Concavity in a coupling for the Bose–Hubbard model on an open chain of three sites

The bonds ⟨ij⟩ are 1–2, 2–3. N bosons have H = −Σ t(bᵢ†bⱼ + bⱼ†bᵢ) + Σ U nᵢ(nᵢ − 1)/2. Bound the lowest eigenvalue E(U) over the whole range given, and at its midpoint the ground-state mean O of dH/dU, which is Σ nᵢ(nᵢ − 1)/2.
  (a) N = 3; t = 1; 3 ≤ U ≤ 5
  (b) N = 3; t = 1; 0 ≤ U ≤ 2
  (c) N = 3; t = 1; 0 ≤ U ≤ 4
  (d) N = 3; t = 3; −3 ≤ U ≤ −1

Bounds are rounded outwards (lower ones down, upper ones up). Percentages come from the rounded numbers as printed.

(a) Use the symmetric wavefunction ψ of the N positions, labelled by the sites' occupations. A hop from a site with n bosons then carries a factor n. No off-diagonal element is positive, so by Perron–Frobenius some ground state is nonnegative and has every symmetry. Up to the site permutation (1 3), the amplitudes (with their weights) are ψ₁ on 300 (2), ψ₂ on 210 (6), ψ₃ on 201 (6), ψ₄ on 120 (6), ψ₅ on 111 (6), ψ₆ on 030 (1). The weight w counts the configurations that share an amplitude, times N!/Π nᵢ!. H is symmetric for the squared norm Σ wψ², and ⟨H⟩ = Σ wψ(Hψ)/Σ wψ². On the amplitudes, H acts as
  (Hψ)₁ = 3Uψ₁ − 3ψ₂
  (Hψ)₂ = −ψ₁ + Uψ₂ − ψ₃ − 2ψ₄
  (Hψ)₃ = −ψ₂ + Uψ₃ − 2ψ₅
  (Hψ)₄ = −2ψ₂ + Uψ₄ − 2ψ₅ − ψ₆
  (Hψ)₅ = −2ψ₃ − 2ψ₄
  (Hψ)₆ = −6ψ₄ + 3Uψ₆

For any positive ψ, the lowest level is a weighted average of the entry-by-entry ratios Hψ/ψ, as the overlap of ψ with that nonnegative ground state shows. So the least ratio is a lower bound (Barta). Barta's bound at the two ends:
  at U = 3, ψ = (5, 18, 24, 31, 52, 17) gives Hψ = (−9, −37, −50, −64, −110, −33) and E ≥ −55/26 ≥ −2.12
  at U = 5, ψ = (2, 10, 18, 21, 53, 8) gives Hψ = (0, −12, −26, −29, −78, −6) and E ≥ −78/53 ≥ −1.48
A minimum of linear functions is concave, so in between E lies above the chord through these bounds: E ≥ −3.08 + 0.32U.

The trial state (1, 4, 6, 7, 15, 3) gives
  E ≤ [−24 − 504 − 1224 − 1722 − 2340 − 126 + (6 + 96 + 216 + 294 + 27)U]/(2 + 96 + 216 + 294 + 1350 + 9) = (−5940 + 639U)/1967,
so −1.800 ≤ E(4) ≤ −1.72. The midpoint's ground state is a trial state at both ends, so E(midpoint ± s) ≤ E(midpoint) ± sO. Thus (−1.48 + 1.72) ≤ O ≤ (−1.72 + 2.12), or 0.240 ≤ O ≤ 0.400. Numerically (uncertified) E(4) ≈ −1.723 and O ≈ 0.317, so the range is 50% of |O|.

(b) Now
  (Hψ)₁ = 3Uψ₁ − 3ψ₂
  (Hψ)₂ = −ψ₁ + Uψ₂ − ψ₃ − 2ψ₄
  (Hψ)₃ = −ψ₂ + Uψ₃ − 2ψ₅
  (Hψ)₄ = −2ψ₂ + Uψ₄ − 2ψ₅ − ψ₆
  (Hψ)₅ = −2ψ₃ − 2ψ₄
  (Hψ)₆ = −6ψ₄ + 3Uψ₆

Barta's bound at the two ends:
  at U = 0, ψ = (12, 17, 12, 24, 17, 34) gives Hψ = (−51, −72, −51, −102, −72, −144) and E ≥ −17/4 = −4.25
  at U = 2, ψ = (10, 27, 30, 42, 55, 30) gives Hψ = (−21, −70, −77, −110, −144, −72) and E ≥ −55/21 ≥ −2.62
The chord gives E ≥ −4.25 + 0.815U.

The trial state (4, 9, 8, 13, 13, 12) gives
  E ≤ [−216 − 2052 − 1680 − 4368 − 3276 − 936 + (96 + 486 + 384 + 1014 + 432)U]/(32 + 486 + 384 + 1014 + 1014 + 144) = (−12528 + 2412U)/3074,
so −3.435 ≤ E(1) ≤ −3.29. The ends then give (−2.62 + 3.29) ≤ O ≤ (−3.29 + 4.25), or 0.670 ≤ O ≤ 0.960. Numerically E(1) ≈ −3.292 and O ≈ 0.803, so the range is 36% of |O|.

(c) Now
  (Hψ)₁ = 3Uψ₁ − 3ψ₂
  (Hψ)₂ = −ψ₁ + Uψ₂ − ψ₃ − 2ψ₄
  (Hψ)₃ = −ψ₂ + Uψ₃ − 2ψ₅
  (Hψ)₄ = −2ψ₂ + Uψ₄ − 2ψ₅ − ψ₆
  (Hψ)₅ = −2ψ₃ − 2ψ₄
  (Hψ)₆ = −6ψ₄ + 3Uψ₆

Barta's bound at the two ends:
  at U = 0, ψ = (12, 17, 12, 24, 17, 34) gives Hψ = (−51, −72, −51, −102, −72, −144) and E ≥ −17/4 = −4.25
  at U = 4, ψ = (3, 13, 21, 25, 53, 11) gives Hψ = (−3, −22, −35, −43, −92, −18) and E ≥ −92/53 ≥ −1.74
The chord gives E ≥ −4.25 + 0.6275U.

The trial state (2, 6, 7, 10, 13, 7) gives
  E ≤ [−72 − 1044 − 1344 − 2700 − 2652 − 420 + (24 + 216 + 294 + 600 + 147)U]/(8 + 216 + 294 + 600 + 1014 + 49) = (−8232 + 1281U)/2181,
so −2.995 ≤ E(2) ≤ −2.59. The ends then give (−1.74 + 2.59)/2 ≤ O ≤ (−2.59 + 4.25)/2, or 0.425 ≤ O ≤ 0.830. Numerically E(2) ≈ −2.601 and O ≈ 0.590, so the range is 69% of |O|.

(d) Now
  (Hψ)₁ = 3Uψ₁ − 9ψ₂
  (Hψ)₂ = −3ψ₁ + Uψ₂ − 3ψ₃ − 6ψ₄
  (Hψ)₃ = −3ψ₂ + Uψ₃ − 6ψ₅
  (Hψ)₄ = −6ψ₂ + Uψ₄ − 6ψ₅ − 3ψ₆
  (Hψ)₅ = −6ψ₃ − 6ψ₄
  (Hψ)₆ = −18ψ₄ + 3Uψ₆

Barta's bound at the two ends:
  at U = −3, ψ = (17, 15, 8, 22, 11, 50) gives Hψ = (−288, −252, −135, −372, −180, −846) and E ≥ −288/17 ≥ −16.95
  at U = −1, ψ = (14, 17, 11, 24, 15, 40) gives Hψ = (−195, −236, −152, −336, −210, −552) and E ≥ −14
The chord gives E ≥ −12.525 + 1.475U.

The trial state (5, 5, 3, 7, 4, 14) gives
  E ≤ [−450 − 1980 − 702 − 4032 − 1440 − 1764 + (150 + 150 + 54 + 294 + 588)U]/(50 + 150 + 54 + 294 + 96 + 196) = (−10368 + 1236U)/840,
so −15.475 ≤ E(−2) ≤ −15.28. The ends then give (−14 + 15.28) ≤ O ≤ (−15.28 + 16.95), or 1.280 ≤ O ≤ 1.670. Numerically E(−2) ≈ −15.291 and O ≈ 1.458, so the range is 27% of |O|.